A lower bound worked in full for 2-pyrone (C₅H₄O₂) with C1–O1 at 1.4 Å, (4e, 4o)

The model geometry is planar Cs, with these bond lengths in Å: C1–O1 1.20; C1–C2 1.45; C1–O2 1.39; C2–C3 1.35; C3–C4 1.42; C4–C5 1.35; C5–O2 1.33; C2–H1 1.08; C3–H2 1.08; C4–H3 1.08; C5–H4 1.08. Angles: C4–C3–C2 120°, C1–C2–C3 121°, C5–C4–C3 118°, O1–C1–C2 126°, H2–C3–C2 121°, H1–C2–C3 123°, H3–C4–C3 121°, H4–C5–C4 124°. From there C1–O1 is set to 1.4 Å, the pieces moving rigidly. H is the Coulomb Hamiltonian of 4 electrons in the 4 natural orbitals of a ¹A′ CASSCF/6-31G solution, with 23 inner orbitals (20 a′, 3 a″) kept full.

Orbitals (Cs labels; main atomic weights):
1 (a′): σ(C1–O1); O1 2p 61%, C1 2p 26%
2 (a″): π(C1–O1); O1 2p 70%, C1 2p 26%
3 (a″): π*(C1–O1); C1 2p 53%, O1 2p 29%
4 (a′): σ*(C1–O1); O1 2p 34%, C1 2p 28%, C1 2s 22%

With E_pq = Σ_σ a†_pσ a_qσ, and leaving out the constant energy of the nuclei and inner orbitals, H = Σ h_pq E_pq + ½ Σ (pq|rs)(E_pq E_rs − δ_qr E_ps). The integrals below, rounded to whole millihartrees (mEh), define this finite model, whose lower bounds say nothing about the continuum. Those not related to them by permutation symmetry are zero.
h₁₁ = −2458, h₂₂ = −2069, h₃₃ = −1621, h₄₄ = −1700, h₁₄ = 241, h₂₃ = −364
(11|11) = 681, (22|22) = 559, (33|33) = 512, (44|44) = 747, (11|22) = 552, (11|33) = 519, (11|44) = 694, (22|33) = 504, (22|44) = 573, (33|44) = 560
(12|12) = 34, (13|13) = 22, (14|14) = 205, (23|23) = 178, (24|24) = 28, (34|34) = 41
(11|14) = −60, (11|23) = 99, (12|13) = −3, (12|24) = −4, (12|34) = −32, (13|24) = −22, (13|34) = 9, (14|22) = −95, (14|23) = −153, (14|33) = −27, (14|44) = −64, (22|23) = 145, (23|33) = 66, (23|44) = 100

Enclose its lowest singlet energy E by a trial state and a certificate short enough to check.

Energy bounds are rounded outwards (lower ones down, upper ones up), and floors on eigenvalues and the certificate's constant are rounded down. Gaps come from the printed energies.

The determinant Φ with occupations |2200⟩ has E₀ = 2h₁₁ + 2h₂₂ + (11|11) + (22|22) + 4(11|22) − 2(12|12) = −5674. These orthogonal functions have its spin:
E₃₂E₄₁Φ, with squared norm 4 and coupling to Φ −2(13|24) + 4(14|23) = −568
E₃₂²Φ/2, with coupling to Φ (23|23) = 178, lies −2h₂₂ + 2h₃₃ − (22|22) + (33|33) − 4(11|22) + 4(11|33) + 2(12|12) − 2(13|13) = 741 above it
E₄₁²Φ/2, with coupling to Φ (14|14) = 205
E₃₁²E₄₂²Φ/4, with coupling to Φ 0
On Φ and these, H − E₀ has the lower triangle [0; −568, 6194; 178, −548, 741; 205, −548, 0, 1678; 0, −568, 205, 178, 2449]. The coefficients 1, 0.07, −0.18, −0.1, 0.04 give E ≤ −5674 − 95.6178/1.0636 ≤ −5763.90. Full CI, which is numerically exact, gives E ≤ −5768.405, so the correlation energy E₀ − E is 94.405 mEh.

On 4 electrons, H is a sum over pairs of K = (h + h′)/3 + v, where h and h′ act on the pair's two electrons and v is their repulsion. A singlet has on average 3 singlet and 3 triplet pairs. Each costs at least K's lowest eigenvalue for its spin (the D condition). The normalized pair 11 has 2×(−2458)/3 + 681 = −957.7, and 12 has (−2458 − 2069)/3 + 552 ± 34. Here are K's blocks, as rounded lower triangles, each with a floor on its eigenvalues that was proved by exact elimination.
Singlet 11, 14, 22, 23, 33, 44: [−957.7; 28.8, −487.0; 34.0, −5.7, −820.3; −4.2, −54.0, 33.5, −548.0; 22.0, 12.7, 178.0, −78.3, −568.7; 205.0, 23.1, 28.0, 0, 41.0, −386.3] ≥ −1028.0
Singlet 12, 13, 24, 34: [−923.0; −25.3, −818.7; −18.7, −185.0, −655.3; −175.0, 62.3, −21.3, −506.0] ≥ −992.5
Triplet 12, 13, 24, 34: [−991.0; −19.3, −862.7; 10.7, 121.0, −711.3; 131.0, −44.3, −21.3, −588.0] ≥ −1031.9
Triplet 14, 23: [−897.0; −10.0, −904.0] ≥ −911.1
So E ≥ −3×1028.0 − 3×1031.9 = −6179.7, a gap of 436% of the correlation energy.

Holes give the Q condition. The full shell has the Fock elements F₁₁ = −2458 + 681 + 2×552 − 34 + 2×519 − 22 + 2×694 − 205 = 1492, F₂₂ = −2069 + 559 + 2×552 − 34 + 2×504 − 178 + 2×573 − 28 = 1508, F₃₃ = −1621 + 512 + 2×519 − 22 + 2×504 − 178 + 2×560 − 41 = 1816, F₄₄ = −1700 + 747 + 2×694 − 205 + 2×573 − 28 + 2×560 − 41 = 2427, F₁₄ = −132 and F₂₃ = 248, and the energy tr(h + F) = −605. Its 4 holes have −F for h and the same repulsion, and form 3 singlet and 3 triplet pairs.
Singlet 11, 14, 22, 23, 33, 44: [−313.7; −22.6, −407.3; 34.0, −5.7, −446.3; −4.2, −54.0, 88.2, −426.0; 22.0, 12.7, 178.0, −23.6, −698.7; 205.0, −28.3, 28.0, 0, 41.0, −871.0] ≥ −943.7
Singlet 12, 13, 24, 34: [−414.0; 13.3, −561.7; −55.0, −185.0, −710.7; −175.0, 26.0, 17.3, −813.3] ≥ −884.7
Triplet 12, 13, 24, 34: [−482.0; 19.3, −605.7; 47.0, 121.0, −766.7; 131.0, −8.0, 17.3, −895.3] ≥ −934.5
Triplet 14, 23: [−817.3; −10.0, −782.0] ≥ −820.0
So E ≥ −605 − 3×943.7 − 3×934.5 = −6239.6, a gap of 499%.

Subtracting squares first does better. Let γ_pq = ⟨E_pq⟩ and Γ_pq,rs = Σ_στ ⟨a†_pσ a†_qτ a_sτ a_rσ⟩ = Γ_qp,sr = Γ_rs,pq in a real state, so that ⟨H⟩ = Σ h_pq γ_pq + ½ Σ (pr|qs) Γ_pq,rs. ‖B‖² is ⟨B†B⟩ summed over any spin components, P†_pq = a†_p↑a†_q↓ + a†_q↑a†_p↓ (one term if p = q), and T†_pq creates a normalized triplet pair.
s₁ = ‖E₂₃ − 0.79E₁₄ + 0.31E₃₂ − 0.23E₄₁‖² = 0.0529γ₁₁ + 0.0961γ₂₂ + γ₃₃ + 0.6241γ₄₄ + 0.677Γ₁₄,₄₁ + 1.0961Γ₂₃,₃₂ + 0.3634Γ₁₁,₄₄ − 0.9498Γ₁₂,₄₃ − 1.7226Γ₁₃,₄₂ + 0.62Γ₂₂,₃₃
s₂ = ‖T†₁₄‖² = 3 − 1.5γ₁₁ − 1.5γ₄₄ + 0.5Γ₁₄,₁₄ − 0.5Γ₁₄,₄₁
s₃ = ‖P†₂₂ + 0.68P†₁₁ + 0.22P†₃₃ + 0.12P†₄₄‖² = 1.5252 − 0.4624γ₁₁ − γ₂₂ − 0.0484γ₃₃ − 0.0144γ₄₄ + 0.2312Γ₁₁,₁₁ + 0.5Γ₂₂,₂₂ + 0.0242Γ₃₃,₃₃ + 0.0072Γ₄₄,₄₄ + 0.68Γ₁₁,₂₂ + 0.1496Γ₁₁,₃₃ + 0.0816Γ₁₁,₄₄ + 0.22Γ₂₂,₃₃ + 0.12Γ₂₂,₄₄ + 0.0264Γ₃₃,₄₄
s₄ = ‖P†₂₂ + 0.43P†₂₃ + 0.13P†₃₃‖² = 1.3867 − 1.1849γ₂₂ − 0.2018γ₃₃ − 0.9718γ₂₃ + 0.5Γ₂₂,₂₂ + 0.1849Γ₂₃,₂₃ + 0.1849Γ₂₃,₃₂ + 0.00845Γ₃₃,₃₃ + 0.86Γ₂₂,₂₃ + 0.13Γ₂₂,₃₃ + 0.1118Γ₂₃,₃₃
s₅ = ‖E₁₂ − 0.48E₄₃ − 0.05E₂₄‖² = γ₂₂ + 0.2304γ₃₃ + 0.0025γ₄₄ + Γ₁₂,₂₁ + 0.0025Γ₂₄,₄₂ + 0.2304Γ₃₄,₄₃ − 0.96Γ₁₃,₂₄ − 0.1Γ₁₄,₂₂ + 0.048Γ₂₃,₄₄
s₆ = ‖E₁₄ + 0.17E₃₃ − 0.13E₃₂ + 0.12E₄₁‖² = 0.0144γ₁₁ + 0.0169γ₂₂ + 0.0289γ₃₃ + γ₄₄ − 0.0442γ₂₃ + 1.0144Γ₁₄,₄₁ + 0.0169Γ₂₃,₃₂ + 0.0289Γ₃₃,₃₃ + 0.24Γ₁₁,₄₄ − 0.26Γ₁₂,₄₃ − 0.0312Γ₁₃,₄₂ + 0.3808Γ₁₃,₄₃ − 0.0442Γ₂₃,₃₃
s₇ = ‖E₁₃ − 0.47E₂₄ + 0.03E₃₁‖² = 0.0009γ₁₁ + γ₃₃ + 0.2209γ₄₄ + 1.0009Γ₁₃,₃₁ + 0.2209Γ₂₄,₄₂ + 0.06Γ₁₁,₃₃ − 0.0282Γ₁₂,₃₄ − 0.94Γ₁₄,₃₂
s₈ = ‖P†₁₁ + 0.22P†₁₄ + 0.15P†₄₄‖² = 1.1193 − 1.0484γ₁₁ − 0.0709γ₄₄ − 0.506γ₁₄ + 0.5Γ₁₁,₁₁ + 0.0484Γ₁₄,₁₄ + 0.0484Γ₁₄,₄₁ + 0.01125Γ₄₄,₄₄ + 0.44Γ₁₁,₁₄ + 0.15Γ₁₁,₄₄ + 0.066Γ₁₄,₄₄

In ⟨H⟩ − 199s₁ − 61.4s₂ − 45s₃ − 106s₄ − 113.8s₅ − 282s₆ − 99.6s₇ − 128.6s₈, these coefficients change:
constant: −3×61.4 − 1.5252×45 − 1.3867×106 − 1.1193×128.6 ≥ −543.77
γ₁₁: −2458 − 0.0529×199 + 1.5×61.4 + 0.4624×45 − 0.0144×282 − 0.0009×99.6 + 1.0484×128.6 ≈ −2224.95
γ₂₂: −2069 − 0.0961×199 + 45 + 1.1849×106 − 113.8 − 0.0169×282 ≈ −2036.09
γ₃₃: −1621 − 199 + 0.0484×45 + 0.2018×106 − 0.2304×113.8 − 0.0289×282 − 99.6 ≈ −1930.4
γ₄₄: −1700 − 0.6241×199 + 1.5×61.4 + 0.0144×45 − 0.0025×113.8 − 282 − 0.2209×99.6 + 0.0709×128.6 ≈ −2026.62
γ₁₄: 482 + 0.506×128.6 ≈ 547.07
γ₂₃: −728 + 0.9718×106 + 0.0442×282 ≈ −612.52
Γ₁₁,₁₁: 340.5 − 0.2312×45 − 0.5×128.6 ≈ 265.8
Γ₁₂,₂₁: 34 − 113.8 = −79.8
Γ₁₃,₃₁: 22 − 1.0009×99.6 ≈ −77.69
Γ₁₄,₁₄: 694 − 0.5×61.4 − 0.0484×128.6 ≈ 657.08
Γ₁₄,₄₁: 205 − 0.677×199 + 0.5×61.4 − 1.0144×282 − 0.0484×128.6 ≈ −191.31
Γ₂₂,₂₂: 279.5 − 0.5×45 − 0.5×106 = 204
Γ₂₃,₂₃: 504 − 0.1849×106 ≈ 484.4
Γ₂₃,₃₂: 178 − 1.0961×199 − 0.1849×106 − 0.0169×282 ≈ −64.49
Γ₂₄,₄₂: 28 − 0.0025×113.8 − 0.2209×99.6 ≈ 5.71
Γ₃₃,₃₃: 256 − 0.0242×45 − 0.00845×106 − 0.0289×282 ≈ 245.87
Γ₃₄,₄₃: 41 − 0.2304×113.8 ≈ 14.78
Γ₄₄,₄₄: 373.5 − 0.0072×45 − 0.01125×128.6 ≈ 371.73
Γ₁₁,₁₄: −120 − 0.44×128.6 ≈ −176.58
Γ₁₁,₂₂: 34 − 0.68×45 = 3.4
Γ₁₁,₃₃: 22 − 0.1496×45 − 0.06×99.6 ≈ 9.29
Γ₁₁,₄₄: 205 − 0.3634×199 − 0.0816×45 − 0.24×282 − 0.15×128.6 ≈ 42.04
Γ₁₂,₃₄: −44 + 0.0282×99.6 ≈ −41.19
Γ₁₂,₄₃: −306 + 0.9498×199 + 0.26×282 ≈ −43.67
Γ₁₃,₂₄: −64 + 0.96×113.8 ≈ 45.25
Γ₁₃,₄₂: −306 + 1.7226×199 + 0.0312×282 ≈ 45.6
Γ₁₃,₄₃: −54 − 0.3808×282 ≈ −161.39
Γ₁₄,₂₂: −8 + 0.1×113.8 = 3.38
Γ₁₄,₃₂: −44 + 0.94×99.6 ≈ 49.62
Γ₁₄,₄₄: −128 − 0.066×128.6 ≈ −136.49
Γ₂₂,₂₃: 290 − 0.86×106 = 198.84
Γ₂₂,₃₃: 178 − 0.62×199 − 0.22×45 − 0.13×106 = 30.94
Γ₂₂,₄₄: 28 − 0.12×45 = 22.6
Γ₂₃,₃₃: 132 − 0.1118×106 + 0.0442×282 ≈ 132.61
Γ₂₃,₄₄: −0.048×113.8 ≈ −5.46
Γ₃₃,₄₄: 41 − 0.0264×45 ≈ 39.81
Sharing each, unrounded, among its equal moments gives new integrals, and a new K.
Singlet 11, 14, 22, 23, 33, 44: [−951.70; 4.08, −951.42; 3.40, 2.39, −949.39; −4.24, −7.19, −3.77, −902.25; 9.29, 12.73, 30.94, −50.60, −795.20; 42.04, 32.43, 22.60, −3.86, 39.81, −607.62] ≥ −957.16
Singlet 12, 13, 24, 34: [−948.15; −6.09, −943.80; −7.82, 45.42, −775.52; −42.43, 19.49, −2.09, −744.23] ≥ −957.15
Triplet 12, 13, 24, 34: [−788.55; −0.09, −788.43; −0.18, −0.17, −786.95; 1.24, −1.49, −2.09, −773.79] ≥ −788.70
Triplet 14, 23: [−568.80; −56.81, −773.27] ≥ −788.00
So E ≥ −543.77 − 3×957.16 − 3×788.70 = −5781.35, a gap of 14%, and with the short trial state −5781.35 ≤ E ≤ −5763.90.

What each square buys, with the weights optimized afresh each time:
square | E ≥ with those up to it | E ≥ with all but it
s₁ | −6031 | −5992
s₂ | −5933.3 | −5837.7
s₃ | −5892.5 | −5836.9
s₄ | −5860.3 | −5853.8
s₅ | −5826.2 | −5850.1
s₆ | −5812.0 | −5824.6
s₇ | −5803.5 | −5812.0
s₈ | −5780.9 | −5803.5

A semidefinite program over all squares of aa, a†a† and a†a (DQG) certifies −5771.53 (a gap of 3.3%, in 0.06 s). Adding T1 and T2′, the sums of two squares of cubic operators whose three-electron terms cancel, gives −5768.804 (a gap of 0.42%, in 0.2 s).